A Landau-level droplet of nine bosons at L = 37 with Gaussian repulsion: bounds from smaller clusters

Nine bosons in the plane are restricted to one Landau level, with orbitals of angular momentum 0, 1, 2, … and total angular momentum L = 37, which leaves 8,824 states. A pair of relative angular momentum m (even) has the energy V_m = (1/2)^m, as for a Gaussian potential in the lowest level. Bound the least interaction energy E.

Bounds are rounded outwards (lower ones down, upper ones up), the certificate's constant down, and the first term of each S(x) up. Gaps come from the printed numbers.

The energy is Σ V_m n_m, where n_m ≥ 0 is the mean number of pairs with that m, so conditions on the n_m bound it from below. The m of the 36 pairs sum to 9/2 times the part of L that isn't in the centre of mass, so Σ m n_m ≤ 9·37/2 = 166.5, a mean m ≤ 37/8. The optimum, on the convex hull of V_m, is n₄ = 24.75 and n₆ = 11.25, with V₄ = 1/16 and V₆ = 1/64, so E ≥ 24.75·(1/16) + 11.25·(1/64) → 1.72.

The guiding-centre structure factor at wave number √x is a mean square. Averaged over directions, that says S(x) = 4.5 exp(x/2) + Σ n_m L_m(x) ≥ 0, with Laguerre's L_m. With the first term rounded up, that optimum has S(0.7) ≈ 6.39 + 24.75·(−0.549) + 11.25·(−0.527) ≈ −13.1. Imposing it at 19 points up to x = 5 gives 6.05, at n₀ ≈ 1.39, n₂ ≈ 18.02, n₄ ≈ 0.512, n₆ ≈ 7.85, n₈ ≈ 0.460 and n₁₀ ≈ 7.76 (rounded afterwards). The rounded certificate is V_m ≥ 0.505 − 0.0513 m + 0.137 L_m(0.7) + 0.311 L_m(0.8) + 0.0301 L_m(2) + 0.0163 L_m(2.5) for m = 0, 2, …, 36, so E ≥ 36·0.505 − 0.0513·166.5 − 0.137·6.39 − 0.311·6.72 − 0.0301·12.24 − 0.0163·15.71 ≥ 6.04. The unrounded certificate, which isn't printed, proves the stronger 6.05.

Clusters give another bound. Let e_k(M) be the least energy of k particles with angular momentum M. Any k of the nine have the same energy per pair as the whole, and a mean internal M ≤ 37(k − 1)/8, so the lower convex hull of e_k over all M ≤ 37 bounds that energy. Only M near the mean are listed, but the hull also takes in the others, bounded by diagonalization or by the hull for k − 1.
k = 3, mean M ≤ 37/4: for M = 5 to 14, e₃ ≥ 1.1367, 0.5093, 0.5093, 0.4545, 0.2174, 0.2174, 0.2174, 0.0867, 0.0867, 0.0867. The hull rests on M = 9 and 12, so E ≥ (36/3)·[(11/12)·0.2174 + (1/12)·0.0867] ≥ 2.47.
k = 4, mean M ≤ 111/8: for M = 9 to 18, e₄ ≥ 1.6146, 1.5104, 1.3657, 0.7952, 0.7952, 0.7543, 0.6461, 0.4483, 0.4483, 0.425. The hull rests on M = 12 and 16, so E ≥ (36/6)·[(17/32)·0.7952 + (15/32)·0.4483] ≥ 3.79.
k = 5, mean M ≤ 37/2: for M = 14 to 23, e₅ ≥ 2.3853, 1.9481, 1.891, 1.864, 1.753, 1.6504, 1.1015, 1.1015, 1.067, 0.9872. The hull rests on M = 15 and 20, so E ≥ (36/10)·[(3/10)·1.9481 + (7/10)·1.1015] ≥ 4.87.

From above, the best single configuration, in the orbitals 0³ 5⁵ 12¹ (exponents are occupations), has n₀, n₂, …, n₁₄ ≈ 6.87, 11.73, 7.30, 2.56, 2.33, 3.31, 0.54, 0 and, from all its unrounded n_m, E ≤ 10.32. Diagonalization gives 3.70, 12.24, 6.38, 5.00, 3.62, 2.73, 1.50, 0.59 and E ≤ 7.26.
bound | largest matrix | E ≥ | gap/7.26 | time
pairs | 1 | 1.72 | 76% | –
pairs and S(x) | 1 | 6.05 | 17% | 9 ms
k = 3 | 24 | 2.47 | 66% | 10 ms
k = 4 | 94 | 3.79 | 48% | 10 ms
k = 5 | 540 | 4.87 | 33% | 0.2 s

For L = 34 to 39, the best of these methods, rerun at each L, put E in [6.79, 8.06], [6.54, 7.73], [6.29, 7.59], [6.05, 7.26], [5.86, 7.12], [5.66, 6.84].